Error bounds on the occupation of 6au in 1,4-dioxane

1,4-Dioxane, C₄H₈O₂, has the SMILES C1COCCO1, whose order numbers its heavy atoms. The conformer taken has these (x, y, z) in Å and their images under x → −x and (y, z) → (−y, −z): C1 (−1.17, −0.22, −0.73), O3 (0, −0.25, 1.39), H on C1 (−2.03, 0.20, −1.27), H on C1 (−1.22, −1.32, −0.78). Ĥ is the Coulomb Hamiltonian of 10 electrons (38 more are frozen) in 9 orbitals: 4bg² 5au² 7bu² 7ag² 8ag² of Hartree–Fock (RHF) in cc-pVDZ, and the span of their 4 most occupied MP2 natural virtuals. Its rounded integrals define a finite-basis problem, not the continuum one. Energies are in mEh, with totals counted from E(RHF) = −305.844 Eh. The Fock levels are 4bg −512 (36% on H), 5au −509 (43% on H), 7bu −456, 7ag −453 (33% on H), 8ag −391, 6au 573, 9ag 699, 8bu 821 and 10ag 925. Percentages are uncertified weights of orbitals on atoms (all H together) and, below, of vectors in excitations i → a of the RHF determinant (only the largest are listed).

ψ is the lowest of 1380 ¹Ag states (in C₂h), and A is the occupation of 6au, the number of electrons in that orbital. Operators are projected on these states. Enclose ⟨A⟩ in ψ from the means E, a and standard deviations σ, Δ of Ĥ, A in trial states φ: the normalized Møller–Plesset wavefunctions through a given order. A sharp floor under the second level may be used. Bounds are rounded outwards. Widths are taken from the printed bounds; other table entries, intermediate steps and diagnostics use unrounded values.

As an exception, ratios quoted in the text come from the printed numbers. Bounds on sin θ are rounded up, and the worst-case cos θ down.

The one-electron matrix of A has the rounded eigenvalues 0 (×8), 1. Filling the unrounded ones from either end with 5 pairs gives A₋ = 0 ≤ A ≤ A₊ = 2. The determinant is an eigenstate of A, with Δ = 0, and its σ² = 204² is 17% 7bu 8ag → 8bu 10ag, 9.9% 7bu 7ag → 9ag 8bu and 9.4% 7ag 8ag → 9ag 10ag. The second ¹Ag level (80% 8ag → 9ag), rounded down, is β = 751. A verified Cholesky factorization of Ĥ − β plus a rank-one term proves that only ψ lies below it (this step needs the whole matrix, and is not timed below).

Write ψ = φ cos θ + χ sin θ, with χ ⊥ φ. Any admixture of levels above β adds to the spread of φ's energy, so (Temple, Eckart) tan θ ≤ σ/(β − E), which for order 1 is 41.96/(751 + 19.8): at worst, sin θ = 0.05436 and cos θ = 0.9985. If B ⪰ 0 has mean b in φ, Cauchy–Schwarz gives ⟨B⟩ ≥ ⟨ψ|B|φ⟩²/b ≥ (b cos θ − Δ sin θ)²/b for a positive bracket (Weinhold). Here a = 0.002 and Δ = 0.05590. For B = A the bracket is 0.002×0.9985 − 0.05590×0.05436 = −0.001, which adds nothing to A₋. For B = 2 − A the bracket is 1.998×0.9985 − 0.05590×0.05436 = 1.992, so ⟨A⟩ ≤ 2 − 1.992²/1.998 < 0.015.

The same steps for each trial state, with the milliseconds taken to find it, give:
φ | dimension | ms | E | σ | a | Δ | sin θ ≤ | lower | upper
RHF | 1 | <0.1 | 0.0 | 204 | 0.000 | 0 | 0.263 | A₋ | 0.14
order 1 | 68 | 1 | −19.8 | 42.0 | 0.002 | 0.0559 | 0.0544 | A₋ | 0.015
order 2 | 723 | 2 | −20.6 | 10.5 | 0.0030 | 0.0644 | 0.0137 | 0.0014 | 0.0052
order 3 | 1334 | 3 | −20.7 | 2.81 | 0.00309 | 0.0659 | 0.00364 | 0.00263 | 0.00360
order 4 | 1380 | 4 | −20.7 | 0.753 | 0.00311 | 0.0661 | 0.000976 | 0.00298 | 0.00325
order 6 | 1380 | 5 | −20.7 | 0.0554 | 0.003119 | 0.0662 | 7.19×10⁻⁵ | 0.003109 | 0.003129

The width at order 6 is 0.64% of 0.00312, the distance from RHF's 0 to the uncertified true 0.00312.

Diagonalization (uncertified) gives E₀ = −20.68 and ⟨A⟩ = 0.0031188, and locates the slack. For some of the trial states, the table compares the bound on sin θ that an exact E₀ would allow with the true value, and then shows what the error χ is made of and how much it changes ⟨A⟩:
φ | E − E₀ | Eckart's √((E − E₀)/(β − E₀)) | true sin θ | χ | cosine of χ and (A − a)φ | linear term, sin 2θ ⟨χ, Aφ⟩ | ⟨A⟩ − a
order 1 | 0.83 | 0.033 | 0.020 | 87% doubles | 0.34 | 0.00077 | 0.00087
order 2 | 0.047 | 0.0078 | 0.0047 | 71% doubles | 0.24 | 0.00014 | 0.00015
order 3 | 0.0031 | 0.0020 | 0.0012 | 62% doubles | 0.16 | 2.4×10⁻⁵ | 2.5×10⁻⁵
order 4 | 0.00021 | 0.00053 | 0.00031 | 58% doubles | 0.11 | 4.4×10⁻⁶ | 4.4×10⁻⁶

At order 2, the bound on sin θ is 2.9 times the truth: it allows for an error only 772 above E₀, while the root-mean-square excitation is 2240.

With order 6's sin θ ≤ 7.19×10⁻⁵, other observables are bounded too:
observable | range | RHF | a | Δ | lower | upper
inverse-distance sum at O6, Σ1/r over the active electrons, with r measured from the O6 nucleus, averaged over its C₂h images (in a₀⁻¹) | [2.92, 5.92] | 4.0066 | 4.00749 | 0.448 | 4.00743 | 4.00756
spatial extent, Σr² over the 10 active electrons, about the centre of nuclear charge (in a₀²) | [96.3, 141.5] | 125.1125 | 125.1051 | 6.57 | 125.1041 | 125.1061